Frustrating spins 5/2 on an offset stack of two triangles

All 6 sites have spin s = 5/2. H = Σ J Sᵢ·Sⱼ over 9 bonds:
J = 1 on 1–2, 1–3, 4–6, 5–6
J = −1 on 2–4, 3–5
J = x on 2–3, 3–4, 4–5
As x rises from 0, bound the first point x* at which the ground state's total spin changes.

Bounds are rounded outwards (lower ones down, upper ones up), and the intercepts and slopes of the states' lines are rounded up. Percentages come from the printed bounds.

Write H = A + xB. For x ≤ 0, Lieb–Mattis applies to the sublattices {1,6} and {2,3,4,5}, of spins 2×5/2 = 5 and 4×5/2 = 10, so S = 5. Let E be the lowest energy with S = 5, and F that of the other 15 sectors. Certified diagonalization (0.5 s) gives, at x = 0:
S | multiplets | energy ≥ | slope ⟨B⟩ ≤
1 | 315 | −30.921 | −6.718
2 | 475 | −33.483 | −1.563
3 | 575 | −36.050 | 4.353
4 | 609 | −38.622 | 11.027
5 | 581 | −41.199 | 18.466
6 | 505 | −38.036 | 18.514
7 | 405 | −34.384 | 18.547
8 | 300 | −30.234 | 18.580
The 8 sectors left out have energy ≥ −28.364.

Split B into solvable pieces, with S(…) summing spins:
  0.5 S₃·S(2,4) ≥ −0.5×(5/2)×(5 + 1) = −7.5; likewise S₄·S(3,5)
  0.5 S₂·S₃ ≥ −0.5×(5/2)×(5/2 + 1) = −4.375; likewise S₄·S₅
Pairs in several pieces get their full J: 2×0.5 = 1 on 2–3, 3–4 (and pairs equivalent by symmetry). So B ≥ −2×7.5 − 2×4.375 = −23.75. By Weyl, F ≥ −38.622 − 23.75x while E's state at x = 0 gives E ≤ −41.198 + 18.466x, so x* ≥ 2.576/42.216 ≥ 0.0610.

E and F are concave, so they lie above their chords and below their states' lines ⟨A⟩ + x⟨B⟩. The spin holds while one of E's lines is under F's chords, and has changed once one of F's lines is under E's chords. A coarse scan first finds the spin changed at x = 0.5, so start there.
x = 0.5: E ≥ −32.07 with line −40.943 + 17.749x, and F ≥ −34.765 (S = 2) with line −33.078 − 3.372x.
  −41.198 + 18.466x minus F's chord is −2.576 at 0 and 2.8 at 0.5, so x* ≥ 0.5×2.576/5.376 ≥ 0.23.
  S = 4's line from x = 0, −38.621 + 11.027x, minus E's chord is 2.578 at 0 and −1.0375 at 0.5, so x* ≤ 0.5×2.578/3.6155 ≤ 0.36.
x = 0.3: E ≥ −35.683 with line −41.162 + 18.266x, and F ≥ −35.455 (S = 4) with line −38.502 + 10.16x.
  [0, 0.3] is safe: at worst, at 0.3, −35.682 < −35.455.
  −41.162 + 18.266x minus F's chord is −0.2272 at 0.3 and 2.736 at 0.5, so x* ≥ 0.3 + 0.2×0.2272/2.9632 ≥ 0.315.
  −38.502 + 10.16x minus E's chord is 0.229 at 0.3 and −1.352 at 0.5, so x* ≤ 0.3 + 0.2×0.229/1.581 ≤ 0.329.
x = 0.335: E ≥ −35.0444 with line −41.1472 + 18.2176x, and F ≥ −35.1002 (S = 4) with line −38.4731 + 10.0687x.
  −41.1472 + 18.2176x minus F's chord is −0.22692 at 0.3 and 0.055896 at 0.335, so x* ≥ 0.3 + 0.035×0.22692/0.282816 ≥ 0.3280.
  −38.4731 + 10.0687x minus E's chord is 0.23051 at 0.3 and −0.0556855 at 0.335, so x* ≤ 0.3 + 0.035×0.23051/0.2861955 ≤ 0.3282.

So 0.3280 ≤ x* ≤ 0.3282. The width is 0.061% of the lower end, and Weyl's bound reached 19% of that end. To first order in x, S = 4 would cross at (−38.622 + 41.199)/(18.466 − 11.027) ≈ 0.346. Classical spins start to cant near 0.314. Further diagonalization finds a ground state with S = 4 at x = 0.329; S = 2 at x = 0.5; S = 1 at x = 1; S = 2 at x = 1.5; S = 3 at x = 2; S = 0 at x = 3, 5 and 10.